Building the Kantorovich potential of three electrons on 13 sites of a simple cubic lattice

A finite lattice model has three electrons, at most one per site. The sites are A (1,0,0), B (0,1,0), C (1,1,0), D (2,1,0), E (0,2,0), F (1,2,0), G (2,2,0), H (1,0,1), J (0,1,1), K (1,1,1), L (0,2,1), M (1,2,1), P (1,0,2). The Coulomb pair energy 120/r is rounded to w = 120, 85, 69, 60, 54, 49, 42, 40 at squared distances r² = 1, 2, 3, 4, 5, 6, 8, 9. The mean occupations are ρ = A 0.1, B 0.4, C 0.2, D 0.1, E 0.5, F 0.2, G 0.1, H 0.1, J 0.3, K 0.2, L 0.5, M 0.2, P 0.1. A plan is a mixture of configurations (lists of occupied sites) with these means, and V is the least mean repulsion of any plan. No quantum state with these occupations has less.

The pair energies are
   B   C   D   E   F   G   H   J   K   L   M   P
A 85 120  85  54  60  54 120  69  85  49  54  60
B    120  60 120  85  54  69 120  85  85  69  49
C        120  85 120  85  85  85 120  69  85  54
D             54  85 120  69  54  85  49  69  49
E                120  60  49  85  69 120  85  40
F                    120  54  69  85  85 120  42
G                         49  49  69  54  85  40
H                             85 120  54  60 120
J                                120 120  85  69
K                                     85 120  85
L                                        120  49
M                                             54

Given any potential u on the sites, call a configuration's repulsion minus its sum of u its net energy. If c is the lowest of the 286 net energies, averaging gives V ≥ c + Σ u_i ρ_i. Start from the Hartree potential Σ_{j≠i} w_ij ρ_j, rounded: u = A 202, B 242, C 262, D 196, E 231, F 258, G 191, H 204, J 255, K 256, L 227, M 253, P 159. The lowest is AFJ, with c = 198 − 202 − 258 − 255 = −517, so V ≥ −517 + 703.3 = 186.3.

If every lowest configuration has at most k electrons in a set S, but ρ(S) > k, raising u on S by δ gains δ(ρ(S) − k), until a fuller configuration ties. Each step scans many sets for an S with a large gain. It lists the configurations that are lowest, then one that ties with them soonest and its present net energy.
1. S = BEGLP has ρ = 1.6 but gets none from AFJ. BFK has 1 there, at 255 − 242 − 258 − 256 = −501, so δ = 16. Now u = (202, 258, 262, 196, 247, 258, 207, 204, 255, 256, 243, 253, 175), c = −517, V ≥ 211.9.
2. S = ABCDEHJKLP has ρ = 2.5 but gets 2 from AFJ, BFK, BHM. CEJ has 3 there, at 255 − 262 − 247 − 255 = −509, so δ = 8. Now u = (210, 266, 270, 204, 255, 258, 207, 212, 263, 264, 251, 253, 183), c = −533, V ≥ 215.9.
3. S = ADEKLM has ρ = 1.6 but gets 1 from AFJ, BFK, BHM, CEJ. AEM has 3 there, at 193 − 210 − 255 − 253 = −525, so δ = 8/2 = 4. Now u = (214, 266, 270, 208, 259, 258, 207, 212, 263, 268, 255, 257, 183), c = −537, V ≥ 218.3.
4. S = BEFJLM has ρ = 2.1 but gets 2 from AEM, AFJ, BFK, BHM, CEJ, DEJ. BFL has 3 there, at 255 − 266 − 258 − 255 = −524, so δ = 13. Now u = (214, 279, 270, 208, 272, 271, 207, 212, 276, 268, 268, 270, 183), c = −563, V ≥ 219.6.
5. S = ELP has ρ = 1.1 but gets at most 1 from AEM, AFJ, BFK, BFL, BHM, CEJ, DEJ, EJM. CLP has 2 there, at 172 − 270 − 268 − 183 = −549, so δ = 14. Now u = (214, 279, 270, 208, 286, 271, 207, 212, 276, 268, 282, 270, 197), c = −577, V ≥ 221.
6. S = HK has ρ = 0.3 but gets none from AEM, BFL, CEJ, CLP, DEJ, EJM. BKL has 1 there, at 255 − 279 − 268 − 282 = −574, so δ = 3. Now u = (214, 279, 270, 208, 286, 271, 207, 215, 276, 271, 282, 270, 197), c = −577, V ≥ 221.9.
7. S = G has ρ = 0.1 but gets none from AEM, BFL, BKL, CEJ, CLP, DEJ, EHM, EJM. BGL has 1 there, at 193 − 279 − 207 − 282 = −575, so δ = 2. Now u = (214, 279, 270, 208, 286, 271, 209, 215, 276, 271, 282, 270, 197), c = −577, V ≥ 222.1.

The lowest configurations can now be mixed into ρ, and such a plan attains the bound:
probability | configuration | repulsion | sum of u
0.2 | BFL | 85 + 85 + 85 = 255 | 832
0.2 | BKL | 85 + 85 + 85 = 255 | 832
0.1 | AEM | 54 + 54 + 85 = 193 | 770
0.1 | CEJ | 85 + 85 + 85 = 255 | 832
0.1 | CLP | 69 + 54 + 49 = 172 | 749
0.1 | DEJ | 54 + 54 + 85 = 193 | 770
0.1 | EGJ | 60 + 85 + 49 = 194 | 771
0.1 | EHM | 49 + 85 + 60 = 194 | 771
Hence V = 0.2·255 + 0.2·255 + 0.1·193 + 0.1·255 + 0.1·172 + 0.1·193 + 0.1·194 + 0.1·194 = 222.1, which is 129.65 below the mean field, Σ_{i<j} w_ij ρ_i ρ_j = 351.75. Relative to that 129.65, the gap was 28% initially, 4.8% after step 2, 1.9% after step 4 and 0.15% after step 6.